What does it cost to align the spins of Kr¹¹⁺?

Kr¹¹⁺ (manganese-like krypton) has 25 electrons and a fixed nucleus, with H = Σᵢ(−½∇ᵢ² − 36/rᵢ) + W (continuum, nonrelativistic, atomic units), where W sums 1/rᵢⱼ over 300 pairs. Bound the lowest energy E(S) at total spin S = 1/2, 5/2, 9/2, 11/2, 15/2, 19/2, 23/2 and 25/2, and compare it with the ground state's, E₀.

Bounds, including those on the percentage cost of full polarization, are rounded outwards (lower ones down, upper ones up). Gaps and percentages come from the printed numbers.

The Hartree–Fock determinant [Ar] 3d⁷ ⁴F gives E₀ ≤ −2704.3. A multiplet of spin S or more has a component with 25/2 + S electrons up and 25/2 − S down, which fill levels separately. Without W, shell n holds n² of each at −648/n²:

S | up, by shell | down, by shell | Σ 1/(2n²) | E(S) ≥
1/2 | 1 + 4 + 8 | 1 + 4 + 7 | 17/6 | −3672.0
5/2 | 1 + 4 + 9 + 1 | 1 + 4 + 5 | 809/288 | −3640.5
9/2 | 1 + 4 + 9 + 3 | 1 + 4 + 3 | 265/96 | −3577.5
11/2 | 1 + 4 + 9 + 4 | 1 + 4 + 2 | 197/72 | −3546.0
15/2 | 1 + 4 + 9 + 6 | 1 + 4 | 43/16 | −3483.0
19/2 | 1 + 4 + 9 + 8 | 1 + 2 | 5/2 | −3240.0
23/2 | 1 + 4 + 9 + 10 | 1 | 37/16 | −2997.0
25/2 | 1 + 4 + 9 + 11 | 0 | 59/32 | −2389.5

This already excludes S = 25/2 for the ground state. Smearing the 25 electrons to Gaussians of width s lowers their repulsion, and their difference from a screening charge (charges q shaped like exp(−r²/a²)) has a positive Coulomb energy. Dropping that square gives Onsager's inequality W ≥ Σᵢu(rᵢ) − D, with u(r) = maxₛ[Σq erf(r/√(a² + s²))/r − 1/(√(2π)s)] and D = ΣΣqq′/√(π(a² + a′²)). That leaves independent electrons, whose lowest levels we add up. In −½∇² − 36/r + u with no condition on the spin, (q, a) = (1.7, 0.042), (5.7, 0.12), (8.5, 0.32), (9, 0.53) gives D ≤ 861.42 and, per electron, the lower bounds 1s² −532.25, 2s² −80.44, 2p⁶ −74.61, 3s² −20.28, 3p⁶ −18.09, 3d⁷ −14.07, so E₀ ≥ −1920.63 − 861.42 ≥ −2782.1.

Refitting the screening for each S, and taking a determinant of that spin, brackets each excitation energy:

S | determinant | E(S) ≤ | E(S) ≥ | E(S) − E₀
1/2 | [Ar] 3d⁷ | −2704.0 | −2782.1 | 0 to 78.1
5/2 | [Ar] 3d⁶ 4s | −2699.3 | −2776.1 | 0 to 82.8
9/2 | [Ne] 3s² 3p⁵ 3d⁵ 4s 4p² | −2683.3 | −2757.3 | 0 to 98.8
11/2 | [Ne] 3s² 3p⁴ 3d⁵ 4s 4p³ | −2672.9 | −2745.2 | 0 to 109.2
15/2 | [Ne] 3s 3p³ 3d⁵ 4s 4p³ 4d² | −2646.7 | −2715.0 | 0 to 135.4
19/2 | 1s² 2s² 2p⁴ 3s 3p³ 3d⁵ 4s 4p³ 4d⁴ | −2504.1 | −2563.4 | 140.9 to 278.0
23/2 | 1s² 2s 2p³ 3s 3p³ 3d⁵ 4s 4p³ 4d⁵ 4f | −2345.1 | −2393.9 | 310.4 to 437.0
25/2 | 1s 2s 2p³ 3s 3p³ 3d⁵ 4s 4p³ 4d⁵ 4f² | −1799.3 | −1835.5 | 868.8 to 982.8

Here are the certificates for four of these rows. For S = 15/2, (q, a) = (1.8, 0.043), (6.2, 0.13), (8.8, 0.33), (8.1, 0.9) and D ≤ 754.46 (the unrounded sum of self-energies near 30.1, 118, 93.6, 29.1 and cross terms near 92.0, 53.7, 18.3, 174, 62.3, 83.9). For S = 19/2, (q, a) = (1.8, 0.043), (4.7, 0.13), (8.4, 0.32), (10, 0.88) and D ≤ 666.59 (the unrounded sum of self-energies near 30.1, 67.8, 88.0, 45.3 and cross terms near 69.7, 52.8, 23.1, 129, 59.6, 101). For S = 23/2, (q, a) = (1.7, 0.044), (3.1, 0.12), (8.1, 0.31), (12, 0.84) and D ≤ 591.70 (the unrounded sum of self-energies near 26.2, 31.9, 84.4, 68.4 and cross terms near 46.5, 49.6, 27.4, 85.2, 49.5, 122). For S = 25/2, (q, a) = (1.2, 0.058), (3.3, 0.14), (7.9, 0.32), (12.6, 0.83) and D ≤ 544.17 (the unrounded sum of self-energies near 9.90, 31.0, 77.8, 76.3 and cross terms near 29.5, 32.9, 20.5, 84.2, 55.7, 126). Lower bounds on the filled levels:

subshell | S = 15/2 | S = 19/2 | S = 23/2 | S = 25/2
1s | 1↑ 1↓ −538.86 | 1↑ 1↓ −548.75 | 1↑ 1↓ −558.70 | 1↑ −571.39
2s | 1↑ 1↓ −85.96 | 1↑ 1↓ −91.68 | 1↑ −97.29 | 1↑ −100.99
2p | 3↑ 3↓ −80.30 | 3↑ 1↓ −86.79 | 3↑ −93.13 | 3↑ −97.77
3s | 1↑ −23.86 | 1↑ −25.86 | 1↑ −27.75 | 1↑ −28.64
3p | 3↑ −21.75 | 3↑ −23.89 | 3↑ −25.96 | 3↑ −27.01
3d | 5↑ −17.96 | 5↑ −20.35 | 5↑ −22.75 | 5↑ −23.77
4s | 1↑ −9.47 | 1↑ −10.04 | 1↑ −10.53 | 1↑ −10.69
4p | 3↑ −8.68 | 3↑ −9.26 | 3↑ −9.77 | 3↑ −9.97
4d | 2↑ −7.33 | 4↑ −7.90 | 5↑ −8.43 | 5↑ −8.59
4f | empty | empty | 1↑ −6.74 | 2↑ −6.78

So E(15/2) ≥ −1960.52 − 754.46 ≥ −2715.0, E(19/2) ≥ −1896.72 − 666.59 ≥ −2563.4, E(23/2) ≥ −1802.19 − 591.70 ≥ −2393.9 and E(25/2) ≥ −1291.32 − 544.17 ≥ −1835.5. As −2563.4 > −2704.3, every ground state of Kr¹¹⁺ has S ≤ 17/2. S = 15/2 is not excluded: its determinant is 57.6 above the best one, but its gap is 68.3. Between neighbouring rows the bounds prove E(15/2) < E(19/2), E(19/2) < E(23/2) and E(23/2) < E(25/2).

Each gap, split by evaluating the steps in the determinant, against its exchange energy X (uncertified):

S | gap | smearing loss | dropped square | the rest | X | gap/X
1/2 | 78.1 | 34.7 | 42.5 | 0.9 | 85.7 | 0.91
5/2 | 76.8 | 34.0 | 41.8 | 1.0 | 85.0 | 0.90
9/2 | 74.0 | 32.5 | 40.6 | 0.9 | 83.6 | 0.89
11/2 | 72.3 | 31.7 | 39.7 | 0.9 | 83.2 | 0.87
15/2 | 68.3 | 29.9 | 37.6 | 0.8 | 83.1 | 0.82
19/2 | 59.3 | 25.8 | 32.7 | 0.8 | 77.9 | 0.76
23/2 | 48.8 | 21.0 | 27.2 | 0.6 | 75.4 | 0.65
25/2 | 36.2 | 13.3 | 22.5 | 0.4 | 67.5 | 0.54

From S = 1/2 to 25/2 the antiparallel pairs, which no Fermi hole keeps apart, go from 156 to 0, and the smearing loss from 40% to 20% of X. Full polarization costs between 32.1% and 35.4% of the total binding energy.